From density inequalities to an energy bound: Bk²³⁺

The berkelium ion Bk²³⁺ has 74 electrons and a fixed nucleus, with H = Σᵢ(−½∇ᵢ² − 97/rᵢ) + W (continuum, nonrelativistic, atomic units), where W sums 1/rᵢⱼ over 2701 pairs. A state with density ρ has kinetic energy T ≥ K∫ρ^(5/3) with K = 2.235 (Lieb–Thirring, with Frank, Hundertmark, Jex and Nam's constant), and ⟨W⟩ ≥ D(ρ) − C∫ρ^(4/3) with C = 1.68 (Lieb–Oxford), where D is the Hartree energy. Use them to bound Bk²³⁺'s lowest energy E.

Bounds are rounded outwards (lower ones down, upper ones up). Gaps and percentages come from the printed numbers.

The Hartree–Fock determinant [Xe] 4f¹⁴ 5d⁶ ⁵D gives E ≤ −28911. It has T = 28912 against K∫ρ^(5/3) = 21524, and a repulsion 450 below its Hartree energy against the allowance C∫ρ^(4/3) = 985 (ρ spherically averaged). So Lieb–Thirring gives away 7388, or 26% of T, and Lieb–Oxford 535.

Without W, Lieb–Thirring gives E ≥ −1.471 × 97² × 74^(1/3) ≥ −58108, where the exact shells give −97²(2/2 + 8/8 + 18/18 + 32/32 + 14/50) ≥ −40271. To keep W, use D(ρ) ≥ ∫Vρ − D(σ), which drops D(ρ − σ) ≥ 0. Here σ is a sum of Gaussians of charges q and radii a, with the potential V = Σq erf(r/a)/r. Then E ≥ 74μ − D(σ) + ∫min[Kρ^(5/3) − Cρ^(4/3) − (97/r − V + μ)ρ], minimized over ρ at each point. With (q, a) = (1.4, 0.0069), (7.4, 0.033), (23.9, 0.1), (41.4, 0.3) and μ = −29, E ≥ −43777. That is still 3506 below the bare shells.

Instead, apply Lieb–Thirring only to a share ε of T, just to tame the concave term, and keep the rest exact. As f(ρ) = εKρ^(5/3) − Cρ^(4/3) ≥ −C²ρ/(4εK), that costs about εT + 74C²/(4εK) = 28912ε + 23.4/ε, which suggests ε ≈ 0.028. The full bound is best at ε = 0.028, which leaves 74 electrons in h = −0.486∇² − 97/r + V − C²/(0.112K), a shift of about 11.3. Then (q, a) = (1.2, 0.0087), (5, 0.034), (14.4, 0.091), (32.7, 0.24), (20.8, 0.54) gives D(σ) ≤ 9808.54 (the unrounded sum of self-energies near 66.0, 293, 909, 1777, 320 and cross terms near 193, 213, 184, 52.1, 836, 761, 217, 2070, 617, 1299) and, per electron, the lower bounds 1s² −4235.63, 2s² −762.75, 2p⁶ −739.13, 3s² −216.37, 3p⁶ −204.91, 3d¹⁰ −183.63, 4s² −77.30, 4p⁶ −71.99, 4d¹⁰ −62.12, 4f¹⁴ −48.45, 5s² −38.97, 5p⁶ −36.76, 5d⁶ −32.81, so E ≥ −20311.44 − 9808.54 ≥ −30120.

A better line under f is a tangent to its convex envelope g, taken at the local value of σ: f(ρ) ≥ g(σ) + g′(σ)(ρ − σ). For ε = 0.04, g = f above ρ = (C/(2εK))³ = 830, where the determinant has about 20 electrons. Now h = −0.48∇² − 97/r + V + g′(σ), with (q, a) = (0.2, 0.0048), (1.2, 0.011), (5, 0.036), (14.3, 0.092), (33, 0.24), (20.3, 0.54). The tables give its terms at a few radii (adding V's parts as rounded), and then its filled levels beside the unscreened ones.

r | σ | V | g′(σ)
0.01 | 96600 | 20 + 96 + 153 + 175 + 155 + 42 = 641 | 211
0.03 | 13100 | 7 + 40 + 127 + 169 + 154 + 42 = 539 | 30.0
0.1 | 1400 | 2 + 12 + 50 + 125 + 147 + 42 = 378 | −6.41
0.3 | 107 | 0.7 + 4.0 + 16.7 + 47.7 + 101.5 + 38.4 = 209.0 | −7.89
1 | 0.75 | 0.2 + 1.2 + 5.0 + 14.3 + 33.0 + 20.1 = 73.8 | −7.89

subshell | electrons | −97²/(1.92n²) | determinant's orbital energy | level ≥
1s | 2 | −4901 | −4168 | −4101.50
2s | 2 | −1225 | −754 | −746.57
2p | 6 | −1225 | −731 | −725.96
3s | 2 | −545 | −211 | −211.77
3p | 6 | −545 | −200 | −201.41
3d | 10 | −545 | −178 | −181.93
4s | 2 | −306 | −70.7 | −73.95
4p | 6 | −306 | −65.2 | −68.95
4d | 10 | −306 | −55.0 | −59.48
4f | 14 | −306 | −40.9 | −46.09
5s | 2 | −196 | −29.9 | −35.81
5p | 6 | −196 | −27.4 | −33.69
5d | 6 | −196 | −23.3 | −29.83

With D(σ) ≤ 9832.13 (the unrounded sum of self-energies near 3.32, 52.2, 277, 887, 1810, 304 and cross terms near 22.6, 31.1, 35.0, 31.0, 8.48, 180, 209, 186, 50.9, 817, 767, 212, 2072, 598, 1279) and ∫[σg′(σ) − g(σ)] ≤ 310.76, E ≥ −19757.60 − 9832.13 − 310.76 ≥ −29901. Other shares, with σ refitted, give:

ε | constant shift: E ≥ | tangent: E ≥ | gain
0.01 | −31090 | −31082 | 8
0.02 | −30215 | −30142 | 73
0.08 | −31233 | −30100 | 1133
0.2 | −35699 | −31066 | 4633

Evaluating each step in the determinant splits the gap (uncertified):

step | constant, ε = 0.028 | tangent, ε = 0.04
Lieb–Oxford | 535 | 535
Lieb–Thirring on εT | 207 | 296
replacing f by a line | 452 | 148
D(ρ − σ) | 1 | 1
the rest (orbital relaxation, mesh and rounding) | 14 | 10

The pointwise, constant and tangent bounds miss the determinant by 51%, 4.2% and 3.4% of its energy. In the last, Lieb–Oxford causes 54% of the gap. The bound −29901 closes 91% of the bare shells' gap. Onsager's smearing, which needs no share of T, gives the best bound, E ≥ −29345. The pointwise, constant and tangent bounds took 0.5, 1 and 7 seconds, but the constant one started from the σ of Onsager's bound, which took 5.